The ground-state spin of spins 1/2 on a truncated tetrahedron with capped hexagons

All 16 sites have spin s = 1/2. H = Σ J Sᵢ·Sⱼ over 42 bonds:
J = 1 on the path 1–2–…–16, 1–3, 1–5, 1–6, 1–13, 2–10, 2–12, 2–13, 3–5, 3–10, 4–8, 4–9, 4–10, 5–7, 5–8, 6–13, 6–14, 7–14, 7–15, 8–15, 9–11, 9–15, 10–12, 11–15, 11–16, 12–16, 13–16, 14–16
Without diagonalizing, which total spin from 0 to 8 has the least energy E(S)? M is the total Sᶻ.

Bounds are rounded outwards (lower ones down, upper ones up). Differences and the percentage come from the printed bounds.

Lieb–Mattis fails on the loop 1–2–3–1, with its 3 antiferromagnetic bonds. A best collinear state turns 2, 3, 4, 6, 8, 11, 12, 14 down and frustrates 14 bonds, for an energy −10.5 + 2×3.5 = −3.5 and |M| = 0. Others tie with it at |M| = 1. A matrix-product state certifies E(0) ≤ −8.0701. Any sector with a lower bound above that is out.

Split H − (27/8)M into solvable pieces and their symmetry images, whose minima add up to a lower bound. S(A) sums the spins on the sites A, and a ⊗ b → c gives the sizes of two spins and of their sum. M′ is a piece's own M:
  (1/4) S₅·S(1,3,4,6,7,8) is least at 1/2 ⊗ 3 → 5/2: (1/4)×(−2) = −1/2 [4 images]
  (3/8) S(1,2,3)² − (9/8)M′ is least at spin 1/2: (3/8)×(3/4) − (9/8)×(1/2) = −9/32; likewise S(4,8,9)², S(6,7,14)² and S(11,12,16)²
  (1/8) S(1,2,13)² − (3/8)M′ is least at spin 1/2: (1/8)×(3/4) − (3/8)×(1/2) = −3/32 [12 images]
  (1/4) S(1,5,6)² − (3/4)M′ is least at spin 1/2: (1/4)×(3/4) − (3/4)×(1/2) = −3/16 [12 images]
Bonds in several pieces get their full J: 3/4 + 1/4 = 1 on 1–2; 1/2 + 2×1/4 = 1 on 1–5; 2×1/2 = 1 on 1–6 (and bonds equivalent by symmetry). The pieces' fields total 9/8 + 2×3/4 + 2×3/8 = 27/8 on 1, 2, 3, 4, 6, 7, 8, 9, 11, 12, 14, 16; 3×3/4 + 3×3/8 = 27/8 on 5, 10, 13, 15. Subtract the squares' s(s+1) terms, 27/2. The sum is −4×1/2 − 4×9/32 − 12×3/32 − 12×3/16 − 27/2 = −20, so at M = S, E(S) ≥ −20 + (27/8)S. That reaches −8.0701 at S ≈ 3.53, and excludes S ≥ 4.

A moment bound minimizes ⟨H⟩ requiring only ⟨O†O⟩ ≥ 0 for spin polynomials O of a given degree (at degree 3, scalars and vectors on connected sites), and that S² acts as S(S+1) in the moments used. Optimality adds two facts about a sector's lowest state: ⟨[H, Sᵢ·Sⱼ×Sₖ]⟩ = 0, and ⟨[O, [H, O]]⟩ ≥ 0 for O = Σ c Sᵢ·Sⱼ. Certified bounds on E(S) (costs are for S = 0), with a dash where one wasn't run:
S | multiplets | degree 1 (9 moments, <0.1 s) ≥ | degree 2 (269, 0.2 s) ≥ | + optimality (269, 0.5 s) ≥ | + degree 3 (2488, 9 s) ≥ | trial ≤
0 | 1430 | −12.5001 | −8.7439 | −8.6406 | −8.3429 | −8.0701
1 | 3432 | −12.4916 | −8.2944 | −8.2161 | −7.9728 | −7.5386
2 | 3640 | −11.9572 | −7.3224 | – | – | –
3 | 2548 | −11.0001 | −5.8398 | – | – | –
The spins not listed are already excluded.

Degree 1 removes none; degree 2 removes S = 2 and 3; optimality removes none; degree 3 removes S = 1. E(0) is enclosed to 0.2728 (3.4% of 8.0701). So the ground state has S = 0. The lowest level of another spin lies between −7.9728 + 8.0701 = 0.0973 and −7.5386 + 8.3429 = 0.8043 higher. In H − hM, no higher spin crosses before h = 0.0973.

Uncertified, symmetrized ⟨Sᵢ·Sⱼ⟩ at S = 0 in the last relaxation (trial state in brackets), for one bond of each symmetry class: −0.22 (−0.21) on 1–2, −0.18 (−0.17) on 1–5, −0.24 (−0.23) on 1–6.